# Squares built from the electrons' equations of motion: the π electrons of the radical [CH2]C(=N)C=C with its N–C2–C4–C5 dihedral at 0°

The radical C₄H₆N (SMILES [CH2]C(=N)C=C, with its heavy atoms numbered from the left), with its N–C2–C4–C5 dihedral at 0°. Bond lengths in Å: C2–N 1.31; C4–C5 1.33. We keep 5 electrons in 5 atom-centred combinations of ROHF/6-31G orbitals of the doublet, and freeze the other 32. They are 1 = p(C1), 2 = p(C2), 3 = p(N), 4 = p(C4), 5 = p(C5). Only the Coulomb integrals (pp|qq) are kept, and the mean field of the others is included in h. Off-diagonal elements of h that are smaller than 20 millihartree are dropped.

H = Σ h_pq E_pq + ½ Σ (pq|rs) (E_pq E_rs − δ_qr E_ps), where E_pq = a†_p↑ a_q↑ + a†_p↓ a_q↓. It is defined by these rounded integrals, in units of 10 millihartree, with h_pq = h_qp and (pq|rs) = (qp|rs) = (rs|pq). Any others are zero.
h11 = −124, h22 = −156, h33 = −146, h44 = −142, h55 = −120, h12 = −14, h13 = 2, h23 = −16, h24 = −12, h45 = −15
(11|11) = 58, (11|22) = 32, (11|33) = 21, (11|44) = 20, (11|55) = 14, (22|22) = 65, (22|33) = 35, (22|44) = 31, (22|55) = 20, (33|33) = 70, (33|44) = 21, (33|55) = 18, (44|44) = 63, (44|55) = 33, (55|55) = 61

Proved bounds are rounded outwards, and the gaps between them come from the printed numbers. Means, estimates and other approximate numbers below are rounded one at a time, so a list of them can miss its exact total in the last digit, and one that shows as zero may just be small. The bounds and gains that are used to compare choices come from unrounded coefficients, so a proof with rounded ones can differ from them. Choices that are combined are tuned again together, so their gains do not simply add.

The aim is to bound the lowest energy E of 5 electrons from below, with one pair of squares for each spin orbital. Write a1 = a_1↑, s1↓ = 2 a†_1↓ a_1↓ − 1, z1 = E_11 − 1, T12 = E_12 + E_21 and |A|² = A†A. In these terms,
H = −443 − 8 z1 − 5.5 z2 − 16 z3 − 5.5 z4 − 4.5 z5 − 14 T12 + 2 T13 − 16 T23 − 12 T24 − 15 T45 + 29 z1² + 32.5 z2² + 35 z3² + 31.5 z4² + 30.5 z5² + 32 z1 z2 + 21 z1 z3 + 20 z1 z4 + 14 z1 z5 + 35 z2 z3 + 31 z2 z4 + 20 z2 z5 + 21 z3 z4 + 18 z3 z5 + 33 z4 z5

## A trial state

For an upper bound use a Gutzwiller state ψ. Start from the determinant with these molecular orbitals, given as unnormalized combinations of orbitals 1 to 5:
two electrons in each of (13, 14, 20, 2, −2) and (0, 3, −1, 15, 20)
one up electron in (20, 2, −15, 0, −1)
Expand it in occupations of the original orbitals, and multiply each term by g_p for every doubly occupied p, with g = (0.4, 1, 0.4, 0.9, 0.45).
Summing exactly over its determinants gives, after rounding,
⟨z⟩ ≈ (−0.03, −0.04, 0.08, 0.02, −0.02), with the variances (0.16, 0.35, 0.24, 0.31, 0.29)
⟨T12⟩ ≈ 1.05, ⟨T13⟩ ≈ 0.02, ⟨T23⟩ ≈ 1.41, ⟨T24⟩ ≈ 0.47, ⟨T45⟩ ≈ 1.76
and E ≤ −491.54.

## The squares

The commutator [a_p, H] is a sum of hops h_pq a_q, plus a_p times the potential of the other electrons. Take an operator of that form, with adjustable coefficients:
B_p = (φ_p + Δ_p s_p↓) a_p + Σ f_pq a_q, with φ_p = v_p + Σ Λ_pq z_q, and both sums over q ≠ p.
If B_p were exactly [a_p, H − μN], and removing an electron from p and adding one to it each cost a sharp energy w, measured from the chemical potential μ, then w a_p + B_p and w a_p† − B_p† would both annihilate the ground state. Scaling w and B_p together only changes the weight of their squares, so our w needn't be that energy. So let G_p be (|w a_p + B_p|² + |w a_p† − B_p†|²)/4w, plus the same with the spins exchanged. Its terms with six fermion operators cancel, and expanding gives
G_p = w/2 + ½ Σ f_pq (1 − Λ_pq/2w) T_pq + Δ_p (2 z_p² − 1) + (1 + Δ_p/w) φ_p z_p + (Σ f_pq² + Δ_p² + φ_p²)/2w ≥ 0.
We allow an f_pq only where h_pq isn't zero. Then f_pq + f_qp ≈ 2 h_pq would pay for a whole hop, though it is usually best to pay for only part. Each Δ_p takes 2 Δ_p z_p² out of the repulsion, and the constant is least when w² ≈ Σ f_pq² + Δ_p² + v_p². Whatever hopping is left over can still be bounded by filling levels, and whatever repulsion is left over can be dropped, so long as it stays positive.

## Using only each orbital's own repulsion

Begin with every Λ = 0. For charges that add up to zero, the repulsion is at least about 11.7 Σ z², so equal Δ could be at most about 5.9. Tuning all the coefficients numerically, and keeping the best of five attempts after rounding, gives
w1 = 12.8, B1 = (0.2 + 10.1 s1↓) a1 − 7.7 a2 + 1.3 a3
w2 = 28.4, B2 = (2.1 + 3.8 s2↓) a2 − 17 a1 − 19.1 a3 − 11.7 a4
w3 = 14.3, B3 = (−4.1 + 10.4 s3↓) a3 + 1.5 a1 − 9.6 a2
w4 = 23.1, B4 = (0.7 + 7.2 s4↓) a4 − 9.5 a2 − 19.8 a5
w5 = 9.3, B5 = (1 + 4.7 s5↓) a5 − 7.9 a4

Expanded and rounded, without the terms that round to zero, these give
G1 ≈ 2.7 + 0.4 z1 − 3.9 T12 + 0.7 T13 + 20.2 z1²
G2 ≈ 24.7 + 2.4 z2 − 8.5 T12 − 9.6 T23 − 5.9 T24 + 7.6 z2²
G3 ≈ 4.4 − 7.1 z3 + 0.8 T13 − 4.8 T23 + 20.8 z3²
G4 ≈ 15.9 + 0.9 z4 − 4.8 T24 − 9.9 T45 + 14.4 z4²
G5 ≈ 4.5 + 1.5 z5 − 4 T45 + 9.4 z5²

What the unrounded G leave is
H − Σ G ≈ −495.2 − 8.4 z1 − 7.9 z2 − 8.9 z3 − 6.4 z4 − 6 z5 − 1.7 T12 + 0.6 T13 − 1.7 T23 − 1.4 T24 − 1.2 T45 + 8.8 z1² + 24.9 z2² + 14.2 z3² + 17.1 z4² + 21.1 z5² + 32 z1 z2 + 21 z1 z3 + 20 z1 z4 + 14 z1 z5 + 35 z2 z3 + 31 z2 z4 + 20 z2 z5 + 21 z3 z4 + 18 z3 z5 + 33 z4 z5
Exact elimination shows that its quadratic part W(z), before rounding, is nonnegative for charges that add up to zero, so we can drop the square W(z − m), with the tuned centre m = (0.08, −0.06, 0.1, −0.07, −0.05), which has the same sum as z. With the unrounded coefficients, that leaves a constant of at least −452.3 and a matrix of terms in the E_pq whose eigenvalues, rounded down, are −11.03, −9.53, −9.47, −7.64 and −5.4. Filling the lowest gives E ≥ −452.3 − 2·11.03 − 2·9.53 − 9.47 = −502.89.

The lower bound is at most 11.35 below the upper bound. Evaluating each nonnegative part in ψ shows where that slack lies.

| part | slack |
| --- | --- |
| G1 | 1.94 |
| G2 | 2.13 |
| G3 | 2.19 |
| G4 | 0.71 |
| G5 | 0.28 |
| the dropped square W(z − m) | 3.32 |
| the one-electron part, above its minimum | 0.78 |

## Adding the other orbitals' charges

The Δ are limited by the patterns of charges on which W nearly vanishes, and it is smallest on about (−0.2, 1.0, −0.6, −1.0, 0.8). These squares make each charge fluctuate, but say nothing about how different charges are correlated, so the bound acts as if they fluctuated together in the cheapest way. A term Λ_pq lets G_p limit the covariance of z_p and z_q, so it should help most where the covariance that the bound assumes is furthest from that in ψ. The table has every pair. The last column is the gain from allowing that pair's two Λ (computed, allowing several squares for each orbital, and not proved).

| pair | covariance that the bound assumes | in ψ | gain |
| --- | --- | --- | --- |
| 1–2 | −0.16 | −0.12 | 0.20 |
| 1–3 | 0.05 | −0.03 | 0.36 |
| 1–4 | 0.10 | 0.00 | 0.42 |
| 1–5 | −0.10 | 0.00 | 0.44 |
| 2–3 | −0.22 | −0.19 | 0.43 |
| 2–4 | −0.37 | −0.03 | 1.30 |
| 2–5 | 0.32 | −0.01 | 1.78 |
| 3–4 | 0.21 | 0.00 | 0.95 |
| 3–5 | −0.18 | −0.01 | 1.03 |
| 4–5 | −0.29 | −0.27 | 0.42 |

A pair can help with others though not alone, so we start from all those in the table, and leave out each in turn, smallest gain first, if 90% of their combined gain remains. With several squares still allowed, all the pairs in the table would together gain about 3.22, and 2–3, 2–4 and 2–5 alone give 2.92 of that. Tuning again as before, with just one G for each orbital, gives
w1 = 1, B1 = (0.8 s1↓) a1 − 0.6 a2 + 0.1 a3
w2 = 38.8, B2 = (2.2 + 12 s2↓ + 12.4 z3 + 13 z4 + 10.5 z5) a2 − 22.8 a1 − 21.6 a3 − 13.9 a4
w3 = 18.7, B3 = (−5.2 + 14.4 s3↓ + 5.4 z2) a3 + 2.4 a1 − 10.6 a2
w4 = 20.5, B4 = (0.8 + 7.1 s4↓ + 0.7 z2) a4 − 8.7 a2 − 17.1 a5
w5 = 12.9, B5 = (1.3 + 7 s5↓ − 1.8 z2) a5 − 10.7 a4

Expanded and rounded, without the terms that round to zero, these give
G1 ≈ 0.2 − 0.3 T12 + 0.1 T13 + 1.6 z1²
G2 ≈ 24.5 + 2.9 z2 + 0.7 z3 + 0.7 z4 + 0.6 z5 − 11.4 T12 − 9.1 T23 − 5.8 T24 + 24 z2² + 2 z3² + 2.2 z4² + 1.4 z5² + 16.2 z2 z3 + 17 z2 z4 + 13.7 z2 z5 + 4.2 z3 z4 + 3.4 z3 z5 + 3.5 z4 z5
G3 ≈ 4.4 − 1.5 z2 − 9.2 z3 + 1.2 T13 − 4.5 T23 + 0.8 z2² + 28.8 z3² + 9.6 z2 z3
G4 ≈ 13.4 + 1.1 z4 − 4.3 T24 − 8.6 T45 + 14.2 z4² + 0.9 z2 z4
G5 ≈ 5.9 − 0.2 z2 + 2 z5 − 5.4 T45 + 0.1 z2² + 14 z5² − 2.8 z2 z5

What the unrounded G leave is
H − Σ G ≈ −491.3 − 8 z1 − 6.7 z2 − 7.5 z3 − 7.3 z4 − 7.1 z5 − 2.3 T12 + 0.8 T13 − 2.4 T23 − 1.9 T24 − 1.1 T45 + 27.4 z1² + 7.6 z2² + 4.2 z3² + 15.1 z4² + 15.1 z5² + 32 z1 z2 + 21 z1 z3 + 20 z1 z4 + 14 z1 z5 + 9.2 z2 z3 + 13 z2 z4 + 9 z2 z5 + 16.8 z3 z4 + 14.6 z3 z5 + 29.5 z4 z5
Exact elimination shows that its quadratic part W(z), before rounding, is nonnegative for charges that add up to zero, so we can drop the square W(z − m), with the tuned centre m = (0.02, −0.05, 0.08, −0.01, −0.04), which has the same sum as z. With the unrounded coefficients, that leaves a constant of at least −454.24 and a matrix of terms in the E_pq whose eigenvalues, rounded down, are −10.79, −8.44, −8.35, −6.6 and −2.95. Filling the lowest gives E ≥ −454.24 − 2·10.79 − 2·8.44 − 8.35 = −501.05.

The lower bound is at most 9.51 below the upper bound. Evaluating each nonnegative part in ψ shows where that slack lies.

| part | slack |
| --- | --- |
| G1 | 0.15 |
| G2 | 2.30 |
| G3 | 2.76 |
| G4 | 0.68 |
| G5 | 0.51 |
| the dropped square W(z − m) | 2.05 |
| the one-electron part, above its minimum | 1.05 |
| rounding of the total and of the rows above | 0.01 |

## Result

So −501.05 ≤ E ≤ −491.54 is proved for this Hamiltonian. The window is 9.51 wide (about 95 millihartree). Diagonalizing in floating point gives E ≈ −491.73, which isn't part of the proof.

# The same method for 5 electrons in 5 orbitals of the radical [CH2]C(=N)C=C with its N–C2–C4–C5 dihedral at 90°

The radical C₄H₆N (SMILES [CH2]C(=N)C=C, with its heavy atoms numbered from the left), turned about its C2–C4 bond so that the dihedral N–C2–C4–C5 is 90° (from 0°). Bond lengths in Å: C1–C2 1.40; C2–N 1.31; C4–C5 1.32. We keep 5 electrons in 5 atom-centred combinations of ROHF/6-31G orbitals of the doublet, and freeze the other 32. They are 1 = p(C1), 2 = p(C2), 3 = p(N), 4 = p(C4), 5 = p(C5). Only the Coulomb integrals (pp|qq) are kept, and the mean field of the others is included in h. Off-diagonal elements of h that are smaller than 20 millihartree are dropped.

H = Σ h_pq E_pq + ½ Σ (pq|rs) (E_pq E_rs − δ_qr E_ps), where E_pq = a†_p↑ a_q↑ + a†_p↓ a_q↓. It is defined by these rounded integrals, in units of 10 millihartree, with h_pq = h_qp and (pq|rs) = (qp|rs) = (rs|pq). Any others are zero.
h11 = −126, h22 = −155, h33 = −143, h44 = −142, h55 = −122, h12 = −14, h13 = 2, h23 = −16, h45 = −16
(11|11) = 58, (11|22) = 32, (11|33) = 21, (11|44) = 20, (11|55) = 16, (22|22) = 64, (22|33) = 35, (22|44) = 31, (22|55) = 21, (33|33) = 69, (33|44) = 22, (33|55) = 16, (44|44) = 62, (44|55) = 33, (55|55) = 60

The aim is to bound the lowest energy E of 5 electrons from below, with one pair of squares for each spin orbital. Write a1 = a_1↑, s1↓ = 2 a†_1↓ a_1↓ − 1, z1 = E_11 − 1, T12 = E_12 + E_21 and |A|² = A†A. In these terms,
H = −441 − 8 z1 − 4 z2 − 14.5 z3 − 5 z4 − 6 z5 − 14 T12 + 2 T13 − 16 T23 − 16 T45 + 29 z1² + 32 z2² + 34.5 z3² + 31 z4² + 30 z5² + 32 z1 z2 + 21 z1 z3 + 20 z1 z4 + 16 z1 z5 + 35 z2 z3 + 31 z2 z4 + 21 z2 z5 + 22 z3 z4 + 16 z3 z5 + 33 z4 z5

## A trial state

For an upper bound use a Gutzwiller state ψ. Start from the determinant with these molecular orbitals, given as unnormalized combinations of orbitals 1 to 5:
two electrons in each of (7, 7, 10, 0, 0) and (0, 0, 0, 1, 1)
one up electron in (10, 1, −8, 0, 0)
Expand it in occupations of the original orbitals, and multiply each term by g_p for every doubly occupied p, with g = (0.4, 1, 0.4, 0.7, 0.7).
Summing exactly over its determinants gives, after rounding,
⟨z⟩ ≈ (−0.02, −0.06, 0.08, 0.00, 0.00), with the variances (0.17, 0.34, 0.23, 0.33, 0.33)
⟨T12⟩ ≈ 1.13, ⟨T13⟩ ≈ 0.04, ⟨T23⟩ ≈ 1.41, ⟨T45⟩ ≈ 1.88
and E ≤ −489.02.

## Using only each orbital's own repulsion

Begin with every Λ = 0. For charges that add up to zero, the repulsion is at least about 11.6 Σ z², so equal Δ could be at most about 5.8. Tuning all the coefficients numerically, and keeping the best of five attempts after rounding, gives
w1 = 12.8, B1 = (−0.4 + 9.4 s1↓) a1 − 8.6 a2 + 0.6 a3
w2 = 22.4, B2 = (1.7 + 3.4 s2↓) a2 − 15.2 a1 − 16.1 a3
w3 = 16.7, B3 = (−4.2 + 11.5 s3↓) a3 + 0.7 a1 − 12 a2
w4 = 18.3, B4 = (1.7 + 6.6 s4↓) a4 − 17 a5
w5 = 16.1, B5 = (0.8 + 5.8 s5↓) a5 − 15 a4

Expanded and rounded, without the terms that round to zero, these give
G1 ≈ 3.4 − 0.7 z1 − 4.3 T12 + 0.3 T13 + 18.8 z1²
G2 ≈ 19.1 + 2 z2 − 7.6 T12 − 8.1 T23 + 6.8 z2²
G3 ≈ 5.7 − 7.1 z3 + 0.4 T13 − 6 T23 + 23 z3²
G4 ≈ 11.7 + 2.3 z4 − 8.5 T45 + 13.2 z4²
G5 ≈ 10.3 + 1.1 z5 − 7.5 T45 + 11.6 z5²

What the unrounded G leave is
H − Σ G ≈ −491.1 − 7.3 z1 − 6 z2 − 7.4 z3 − 7.3 z4 − 7.1 z5 − 2.1 T12 + 1.4 T13 − 2 T23 + 10.2 z1² + 25.2 z2² + 11.5 z3² + 17.8 z4² + 18.4 z5² + 32 z1 z2 + 21 z1 z3 + 20 z1 z4 + 16 z1 z5 + 35 z2 z3 + 31 z2 z4 + 21 z2 z5 + 22 z3 z4 + 16 z3 z5 + 33 z4 z5
Exact elimination shows that its quadratic part W(z), before rounding, is nonnegative for charges that add up to zero, so we can drop the square W(z − m), with the tuned centre m = (0.1, −0.04, 0.03, −0.05, −0.04), which has the same sum as z. With the unrounded coefficients, that leaves a constant of at least −451.79 and a matrix of terms in the E_pq whose eigenvalues, rounded down, are −9.08, −9.02, −9, −8.98 and −3.35. Filling the lowest gives E ≥ −451.79 − 2·9.08 − 2·9.02 − 9 = −496.99.

The lower bound is at most 7.97 below the upper bound.

| part | slack |
| --- | --- |
| G1 | 1.80 |
| G2 | 1.34 |
| G3 | 2.11 |
| G4 | 0.08 |
| G5 | 0.02 |
| the dropped square W(z − m) | 1.97 |
| the one-electron part, above its minimum | 0.64 |
| rounding of the total and of the rows above | 0.01 |

## Adding the other orbitals' charges

The Δ are limited by the patterns of charges on which W nearly vanishes, and it is smallest on about (−0.9, 0.0, 1.0, −0.5, 0.4). The table has every pair. The last column is the gain from allowing that pair's two Λ (computed, allowing several squares for each orbital, and not proved).

| pair | covariance that the bound assumes | in ψ | gain |
| --- | --- | --- | --- |
| 1–2 | −0.21 | −0.14 | 0.37 |
| 1–3 | 0.07 | −0.03 | 0.57 |
| 1–4 | 0.19 | 0.00 | 0.76 |
| 1–5 | −0.19 | 0.00 | 0.92 |
| 2–3 | −0.22 | −0.20 | 0.47 |
| 2–4 | −0.36 | 0.00 | 1.25 |
| 2–5 | 0.36 | 0.00 | 1.49 |
| 3–4 | 0.17 | 0.00 | 0.57 |
| 3–5 | −0.17 | 0.00 | 0.63 |
| 4–5 | −0.32 | −0.33 | 0.01 |

A pair can help with others though not alone, so we start from all those in the table, and leave out each in turn, smallest gain first, if 90% of their combined gain remains. With several squares still allowed, all the pairs in the table would together gain about 2.33, and 1–3, 1–5 and 2–4 alone give 2.11 of that. Tuning again as before, with just one G for each orbital, gives
w1 = 10, B1 = (7.5 s1↓ − 2.1 z3 + 0.4 z5) a1 − 6.6 a2 + 0.8 a3
w2 = 28.1, B2 = (2.8 + 6.6 s2↓ + 2.2 z4) a2 − 18.4 a1 − 20 a3
w3 = 12.8, B3 = (−3.2 + 8.8 s3↓ − 3.1 z1) a3 + a1 − 9.1 a2
w4 = 14.4, B4 = (1.4 + 5.7 s4↓ + z2) a4 − 13.3 a5
w5 = 20.4, B5 = (0.8 + 8.1 s5↓ + 0.9 z1) a5 − 18.7 a4

Expanded and rounded, without the terms that round to zero, these give
G1 ≈ 2.5 − 3.3 T12 + 0.4 T13 + 15 z1² + 0.2 z3² − 3.7 z1 z3 + 0.7 z1 z5 − 0.1 z3 z5
G2 ≈ 21.5 + 3.5 z2 + 0.2 z4 − 9.2 T12 − 10 T23 + 13.2 z2² + 0.1 z4² + 2.7 z2 z4
G3 ≈ 4.3 + 0.8 z1 − 5.4 z3 + 0.6 T13 − 4.6 T23 + 0.4 z1² + 17.6 z3² − 5.2 z1 z3
G4 ≈ 8.8 + 0.1 z2 + 2 z4 − 6.7 T45 + 11.4 z4² + 1.4 z2 z4
G5 ≈ 12.3 + 1.1 z5 − 9.4 T45 + 16.2 z5² + 1.3 z1 z5

What the unrounded G leave is
H − Σ G ≈ −490.5 − 8.8 z1 − 7.6 z2 − 9.1 z3 − 7.2 z4 − 7.1 z5 − 1.5 T12 + T13 − 1.5 T23 + 13.6 z1² + 18.8 z2² + 16.7 z3² + 19.5 z4² + 13.8 z5² + 32 z1 z2 + 29.9 z1 z3 + 20 z1 z4 + 14 z1 z5 + 35 z2 z3 + 26.9 z2 z4 + 21 z2 z5 + 22 z3 z4 + 16.1 z3 z5 + 33 z4 z5
Exact elimination shows that its quadratic part W(z), before rounding, is nonnegative for charges that add up to zero, so we can drop the square W(z − m), with the tuned centre m = (−0.07, −0.05, 0.21, 0.02, −0.11), which has the same sum as z. With the unrounded coefficients, that leaves a constant of at least −453.78 and a matrix of terms in the E_pq whose eigenvalues, rounded down, are −8.25, −8.22, −8.15, −8.15 and −4.08. Filling the lowest gives E ≥ −453.78 − 2·8.25 − 2·8.22 − 8.15 = −494.87.

The lower bound is at most 5.85 below the upper bound.

| part | slack |
| --- | --- |
| G1 | 1.60 |
| G2 | 1.35 |
| G3 | 1.88 |
| G4 | 0.10 |
| G5 | 0.05 |
| the dropped square W(z − m) | 0.37 |
| the one-electron part, above its minimum | 0.49 |
| rounding of the total and of the rows above | 0.01 |

## Result

So −494.87 ≤ E ≤ −489.02 is proved for this Hamiltonian. The window is 5.85 wide (about 59 millihartree). Diagonalizing in floating point gives E ≈ −489.13, which isn't part of the proof.